A particle in a polyiamond of 36 triangles

·· ·· ·· ·· ▲A ·· ·· ·· ·· ·· ··
·· ▲B ▼C ▲D ▼E ▲F ▼G ▲H ·· ▲I ··
▲J ▼K ▲L ▼M ▲N ▼O ▲P ▼Q ▲R ▼S ··
▼T ▲U ▼V ▲W ▼X ▲Y ▼Z ▲a ▼b ▲c ▼d
·· ·· ·· ▼e ▲f ▼g ▲h ▼i ▲j ·· ··

These equilateral triangles of side 1 are joined along their common edges. Bound the lowest eigenvalue λ₁ of the continuum −∇² with hard walls. Is the uncorrected Crouzeix–Raviart level a lower bound?

Bounds are rounded outwards (lower ones down, upper ones up), and the tabulated levels μ are rounded down. Gaps and percentages come from the printed numbers.

The area is 9√3, so Faber–Krahn gives λ₁ ≥ 1.165. Along the three lattice directions, chord lengths ℓ are at most (6, 5, 4) in Z and a; (5, 5, 4) in O and P; (6, 4, 4) in V, W, X and Y. Each chord costs at least π²/ℓ², |∇ψ|² is 2/3 of the three squared derivatives' sum, and no triangle, listed or not, has a smaller Σ1/ℓ² than the first, so λ₁ ≥ (2π²/3)(1/36 + 1/25 + 1/16) ≥ 0.8571.

Crouzeix–Raviart functions are linear on each triangle and match only at edge midpoints. Their lowest level μ obeys μu = 16u − 4s, where s sums u over the other edges of an edge's two triangles. By Collatz–Wielandt, the largest s/u for any positive u on the 44 inner edges bounds μ from below:

edge | u | s | s/u ≤
AE | 27 | 48 + 51 = 99 | 3.667
BC | 16 | 22 + 35 = 57 | 3.563
BK | 22 | 16 + 21 + 44 = 81 | 3.682
CD | 35 | 16 + 48 + 63 = 127 | 3.629
DE | 48 | 27 + 35 + 63 + 51 = 176 | 3.667
DM | 63 | 35 + 48 + 66 + 83 = 232 | 3.683
EF | 51 | 27 + 48 + 39 + 72 = 186 | 3.648
FG | 39 | 51 + 72 + 21 = 144 | 3.693
FO | 72 | 51 + 39 + 89 + 85 = 264 | 3.667
GH | 21 | 39 + 38 = 77 | 3.667
HQ | 38 | 21 + 69 + 48 = 138 | 3.632
IS | 8 | 27 | 3.375
JK | 21 | 22 + 9 + 44 = 75 | 3.572
JT | 9 | 21 + 12 = 33 | 3.667
KL | 44 | 22 + 21 + 66 + 53 = 162 | 3.682
LM | 66 | 63 + 44 + 53 + 83 = 243 | 3.682
LV | 53 | 44 + 66 + 32 + 53 = 195 | 3.680
MN | 83 | 63 + 66 + 89 + 88 = 306 | 3.687
NO | 89 | 72 + 83 + 88 + 85 = 328 | 3.686
NX | 88 | 83 + 89 + 71 + 82 = 325 | 3.694
OP | 85 | 72 + 89 + 69 + 83 = 313 | 3.683
PQ | 69 | 38 + 85 + 83 + 48 = 254 | 3.682
PZ | 83 | 85 + 69 + 81 + 71 = 306 | 3.687
QR | 48 | 38 + 69 + 27 + 42 = 176 | 3.667
RS | 27 | 8 + 48 + 42 = 98 | 3.630
Rb | 42 | 48 + 27 + 51 + 28 = 154 | 3.667
TU | 12 | 9 + 32 = 41 | 3.417
UV | 32 | 53 + 12 + 53 = 118 | 3.688
VW | 53 | 53 + 32 + 71 + 39 = 195 | 3.680
WX | 71 | 88 + 53 + 39 + 82 = 262 | 3.691
We | 39 | 53 + 71 + 19 = 143 | 3.667
XY | 82 | 88 + 71 + 81 + 62 = 302 | 3.683
YZ | 81 | 83 + 82 + 62 + 71 = 298 | 3.680
Yg | 62 | 82 + 81 + 31 + 33 = 227 | 3.662
Za | 71 | 83 + 81 + 51 + 46 = 261 | 3.677
ab | 51 | 42 + 71 + 46 + 28 = 187 | 3.667
ai | 46 | 71 + 51 + 27 + 20 = 169 | 3.674
bc | 28 | 42 + 51 + 8 = 101 | 3.608
cd | 8 | 28 | 3.500
ef | 19 | 39 + 31 = 70 | 3.685
fg | 31 | 62 + 19 + 33 = 114 | 3.678
gh | 33 | 62 + 31 + 27 = 120 | 3.637
hi | 27 | 46 + 33 + 20 = 99 | 3.667
ij | 20 | 46 + 27 = 73 | 3.650

So μ ≥ 16 − 4×325/88 = 27/22, from NX. Liu's bound 1/λ₁ ≤ 1/μ + (0.1893h)² allows for what such functions miss on triangles of side h. With h = 1 it gives λ₁ ≥ 1.175. From above, take a continuous piecewise linear ψ with these values on the lattice with h = 1/2, where dots lie on the wall:

                     ·
                   ·   ·
         ·   ·   ·   3   ·   ·   ·       ·
       ·   4   7   9   9   7   5   ·   ·   ·
     ·   5  10  13  15  15  12   7   ·   0   ·
   ·   4  10  15  18  19  18  13   7   3   ·
 ·   3   7  12  17  20  20  17  12   6   ·   ·   ·
   ·   3   6  11  16  18  17  13   7   3   0   ·
     ·   ·   ·   8  12  13  11   7   ·   ·   ·
               ·   5   7   7   5   2   ·
                 ·   ·   ·   ·   ·   ·   ·

With Σψ² = 6545 and Σψψ′ = 17828 over neighbouring pairs, λ₁ ≤ 32(19635 − 17828)/(19635 + 17828) ≤ 1.544. On finer meshes, the same two methods give:

h | edges | μ | lower | upper | gap/upper | time
1/2 | 196 | 1.3909 | 1.373 | 1.533 | 10% | 20 ms
1/4 | 824 | 1.4276 | 1.4230 | 1.4779 | 3.7% | 30 ms
1/8 | 3376 | 1.4414 | 1.4402 | 1.4600 | 1.4% | 80 ms
1/16 | 13664 | 1.44664 | 1.44634 | 1.45376 | 0.51% | 1.1 s (also bounding λ₂ to λ₅)

Given λ₂ ≥ 3.04 from the last mesh, Lehmann–Goerisch with 3097 quartic functions narrows this to 1.450015 ≤ λ₁ ≤ 1.450045.

At h = 1, μ ≈ 1.296. With λ₁ ≈ 1.45003, and from h = 1 to 1/16, μ/λ₁ − 1 is −11%, −4.1%, −1.5%, −0.60% and −0.23%. So μ isn't seen to exceed λ₁ on these meshes, though only Liu's term guarantees a bound. That term accounts for 23% of the slack at h = 1/2 and 8.1% at 1/16.